Handy–Bessis bounds for the potential 3/r⁴ − 1/r³ + r⁶ (three dimensions, ℓ = 1)

A particle in three dimensions has H = ½p² + V(r), with V = 3/r⁴ − 1/r³ + r⁶ and ħ = m = 1. Its angular momentum is ℓ = 1. Bound the lowest level of this sector, E₀.

Bounds, including derived ones, are rounded outwards (lower ones down, upper ones up). Widths come from the printed numbers.

The reduced radial function u obeys −0.5u″ + Uu = Eu, with U = 3r⁻⁴ − r⁻³ + r⁻² + r⁶, and vanishes at the origin faster than any power. The lowest state has no node, so μₜ = ∫rᵗu dr are the moments of a positive measure. For a test function h, (H − E)h = R with
  R = −0.5h″ + (r⁶ + r⁻² − r⁻³ + 3r⁻⁴ − E)h.
At E = E₀, ∫Ru dr = 0. Taking h = rᵗ for any integer t gives
  μₜ₊₆ − Eμₜ − 0.5(t + 1)(t − 2)μₜ₋₂ − μₜ₋₃ + 3μₜ₋₄ = 0
With μ₀ = 1, in terms of E, μ₁, μ₋₁, μ₋₂, μ₋₃, μ₄, μ₋₄ and μ₅,
  μ₆ = E − μ₋₂ + μ₋₃ − 3μ₋₄
  μ₋₅ = (Eμ₋₁ + μ₋₄ − μ₅)/3
  μ₇ = Eμ₁ − μ₋₁ + μ₋₂ − 3μ₋₃
  μ₋₆ = (Eμ₋₁ + 3Eμ₋₂ − 3μ₄ + 7μ₋₄ − μ₅)/9

Their Hankel matrix must be positive, also when weighted by r. Where that fails, some h has R > 0, which the integral above forbids at E₀. At E = 5.5,
  h = 4r − 29.5 + 74.6r⁻¹ − 78r⁻² + 40r⁻³ − 10r⁻⁴ + r⁻⁵
  h″ = 149.2r⁻³ − 468r⁻⁴ + 480r⁻⁵ − 200r⁻⁶ + 30r⁻⁷
  R = 4r⁷ − 29.5r⁶ + 74.6r⁵ − 78r⁴ + 40r³ − 10r² − 21r + 162.25 − 406.3r⁻¹ + 395.5r⁻² − 178.5r⁻³ + 47.9r⁻⁴ + 96.3r⁻⁵ − 184r⁻⁶ + 116r⁻⁷ − 31r⁻⁸ + 3r⁻⁹
R is positive for r > 0, with minimum 0.10 at r ≈ 1.12. As h > 0 too, the local energy E + R/h exceeds E, and E₀ > 5.5 (Barta).
At E = 7.5,
  h = 240r² − 1360r + 2986.8 − 3312.5r⁻¹ + 2090r⁻² − 780r⁻³ + 170r⁻⁴ − 20r⁻⁵ + r⁻⁶
  h″ = 480 − 6625r⁻³ + 12540r⁻⁴ − 9360r⁻⁵ + 3400r⁻⁶ − 600r⁻⁷ + 42r⁻⁸
  R = 240r⁸ − 1360r⁷ + 2986.8r⁶ − 3312.5r⁵ + 2090r⁴ − 780r³ − 1630r² + 10180r − 22400 + 23243.75r⁻¹ − 10608.2r⁻² − 1216.8r⁻³ + 6817.9r⁻⁴ − 7977.5r⁻⁵ + 5512.5r⁻⁶ − 2230r⁻⁷ + 510r⁻⁸ − 61r⁻⁹ + 3r⁻¹⁰
R is positive for r > 0, with minimum 0.52 at r ≈ 1.15. Also h > 0, so E₀ > 7.5.
At E = 23,
  h = 3r² − 50r + 314.8 − 739.7r⁻¹ + 770r⁻² − 410r⁻³ + 117r⁻⁴ − 17r⁻⁵ + r⁻⁶
  h″ = 6 − 1479.4r⁻³ + 4620r⁻⁴ − 4920r⁻⁵ + 2340r⁻⁶ − 510r⁻⁷ + 42r⁻⁸
  R = 3r⁸ − 50r⁷ + 314.8r⁶ − 739.7r⁵ + 770r⁴ − 410r³ + 48r² + 1133r − 7239.4 + 16960.1r⁻¹ − 17336.2r⁻² + 8965.2r⁻³ − 2546.9r⁻⁴ − 548.1r⁻⁵ + 1644r⁻⁶ − 1109r⁻⁷ + 348r⁻⁸ − 52r⁻⁹ + 3r⁻¹⁰
R is positive for r > 0, with minimum 0.33 at r ≈ 1.70. Here h changes sign at r ≈ 0.585 and 1.74. Kept only where h < 0, so that hR < 0, the test function is a trial state of energy below E, so E₀ < 23.
The table has the best bounds found as more moments are used, each with an exactly checked h. Diagonalization guides the search for E. The interval's width is relative to the first excitation energy in this sector, E₁ − E₀ ≈ 11.0.

moments | matrix size | E₀ | width | seconds
r⁻⁶ to r⁴ | 6 | ≥ 0.9 | — | 0.04
r⁻⁷ to r⁵ | 7 | ≥ 4.5 | — | 0.04
r⁻⁸ to r⁶ | 8 | [4.5, 70.8] | 6.0 | 0.1
r⁻⁹ to r⁷ | 9 | [5.7, 59.4] | 4.9 | 0.1
r⁻¹¹ to r⁹ | 11 | [8.0, 10.3] | 0.21 | 0.1
r⁻¹³ to r¹¹ | 13 | [8.72, 9.09] | 0.034 | 0.2
r⁻¹⁵ to r¹³ | 15 | [8.829, 8.890] | 0.0055 | 0.3
r⁻¹⁷ to r¹⁵ | 17 | [8.8655, 8.876] | 9.5×10⁻⁴ | 0.4
r⁻²¹ to r¹⁹ | 21 | [8.86846, 8.86877] | 2.8×10⁻⁵ | 0.7

With moments from r⁻¹³ to r¹¹: without the matrix weighted by r, only E₀ ≥ 6.4 is found.

Let E* be the lowest level for ℓ = 2. With test functions h,
  R = −0.5h″ + (r⁶ + 3r⁻² − r⁻³ + 3r⁻⁴ − E)h
  μₜ₊₆ − Eμₜ − 0.5(t + 2)(t − 3)μₜ₋₂ − μₜ₋₃ + 3μₜ₋₄ = 0
  μ₆ = E − 3μ₋₂ + μ₋₃ − 3μ₋₄
  μ₋₅ = (Eμ₋₁ − 2μ₋₃ + μ₋₄ − μ₅)/3
  μ₇ = Eμ₁ − 3μ₋₁ + μ₋₂ − 3μ₋₃
Moments from r⁻²¹ to r¹⁹ put E* in [10.68561, 10.68600], and E* − E₀ in [1.81684, 1.81754].